The mixture A₃B₂C in a one-dimensional trap, with contact forces

Three bosons A of mass 4, two bosons B of mass 1 and one particle C of mass 2 move in ℝ, each with p²/2m + ½mx² (ħ = ω = 1). A pair at distance r has V = 0.25δ(r) for AA, V = −0.25δ(r) for AB, V = −δ(r) for AC, V = 0 for BB and V = 0.5δ(r) for BC. E is the ground-state energy.

Bounds, including those on the pairs' levels, are rounded outwards (lower ones down, upper ones up). The gap and percentages come from the printed numbers.

The total mass is 12 + 2 + 2 = 16. Post's identity makes H − 1/2 a sum of pair terms ½wp² + ½kr² + V, with k = mm′/16 and w = (m + m′)²/(16mm′). For gδ(r) the lowest level is η√(wk), where 2Γ(¾ − η/2)/Γ(¼ − η/2) = −γ and γ = g/(w³k)^¼.
pair | number | k | w | √(wk) | γ | η | level ≥
AA | 3 | 1 | 1/4 | 0.5000 | 0.7071 | 0.8067 | 0.4033
AB | 6 | 1/4 | 25/64 | 0.3125 | −0.7155 | −0.0378 | −0.0119
AC | 3 | 1/2 | 9/32 | 0.3750 | −3.0792 | −4.7148 | −1.7681
BB | 1 | 1/16 | 1/4 | 0.1250 | 0 | 0.5000 | 0.0625
BC | 2 | 1/8 | 9/32 | 0.1875 | 2.177 | 1.1069 | 0.2075
So E ≥ 0.5 + 3 × 0.4033 − 6 × 0.0119 − 3 × 1.7681 + 0.0625 + 2 × 0.2075 = −3.1883.

The internal kinetic energy of A₃ and B₂ can be reshared, since any normalized mix of pᵢ − P/N, pⱼ − P′/N′ and two species' relative momentum is conjugate to r, with P and P′ their total momenta. A share s from N bosons of total mass M gives like pairs w = 4s/M, and n unlike pairs √w = Σ√(s(N − 1)²/Mn) + √((M + M′)²/16MM′n). A gives 0.15 (was 3/4) to AA, 0.049 (was 1/8) to AB and 0.801 (was 1/8) to AC; B gives 0.887 (was 3/4) to AB, 0.035 (was 1/8) to BB and 0.078 (was 1/8) to BC (60 ms to optimize).
pair | w, rounded down | √(wk) | γ | η | level ≥
AA | 0.15 × 1/3 ≥ 0.050000 | 0.22361 | 2.3644 | 1.12883 | 0.2524
AB | [√(0.049 × 1/18) + √(0.887 × 1/12) + √(49/576)]² ≥ 0.37910 | 0.3079 | −0.7318 | −0.0536 | −0.0166
AC | [√(0.801 × 1/9) + √(49/288)]² ≥ 0.50524 | 0.5026 | −1.9844 | −1.9105 | −0.9603
BB | 0.035 × 2 ≥ 0.070000 | 0.06614 | 0 | 0.5000 | 0.0330
BC | [√(0.078 × 1/4) + √(1/8)]² ≥ 0.24324 | 0.1744 | 2.428 | 1.1358 | 0.1980
Now E ≥ 0.5 + 3 × 0.2524 − 6 × 0.0166 − 3 × 0.9603 + 0.0330 + 2 × 0.1980 = −1.2943.

From above take exp(−½Σar²), with a = 1 for AA, 0.32 for AB, 2.2 for AC, 0.066 for BB and 0.035 for BC. A pair has ⟨r²⟩ = (1/2)R and ⟨δ⟩ = 1/√(πR), where R is its resistance in a network of conductances a. Modes within A have stiffness 3 × 1 + 2 × 0.32 + 1 × 2.2 = 5.84 and within B have stiffness 3 × 0.32 + 2 × 0.066 + 1 × 0.035 = 1.127. Energies are rounded up.
pair | R | (1/4)a(1/m + 1/m′) | (1/4)kR | ⟨V⟩ | all such pairs
AA | 2/5.84 ≈ 0.3425 | 0.1250 | 0.0857 | 0.2411 | 1.3554
AB | (2/3)/5.84 + (1/2)/1.127 + 1/1.9893 ≈ 1.0605 | 0.1000 | 0.0663 | −0.1369 | 0.1764
AC | (2/3)/5.84 + 1/6.6675 ≈ 0.26414 | 0.4125 | 0.0331 | −1.0977 | −1.9563
BB | 2/1.127 ≈ 1.775 | 0.0330 | 0.0278 | 0 | 0.0608
BC | (1/2)/1.127 + 1/1.5573 ≈ 1.0858 | 0.0132 | 0.0340 | 0.2708 | 0.6360
With the centre of mass, E ≤ 0.7723.

So −1.2943 ≤ E ≤ 0.7723. The gap 2.0666 is 38% of the trial state's Σ|⟨V⟩| = 5.38, and resharing closed 48% of Post's. Gaussians of the unrounded widths overshoot the reshared levels by totals of 0.3327 for AA, 0.2122 for AB, 1.1217 for AC, 0.0047 for BB and 0.3256 for BC, leaving 0.0697 for the trial state's extra kinetic energy and rounding. Attraction wins, as E is below the free 3. Without the trap this state has internal energy −0.577 or less, so some of the atoms bind by themselves.

Changing only AB gives:
V for AB | A's share to AB | Post | reshared | upper
0.25δ(r) | 0.012 | −1.600 | 0.354 | 2.193
−0.125δ(r) | 0.024 | −2.616 | −0.698 | 1.166
−0.5δ(r) | 0.152 | −4.852 | −2.881 | −0.134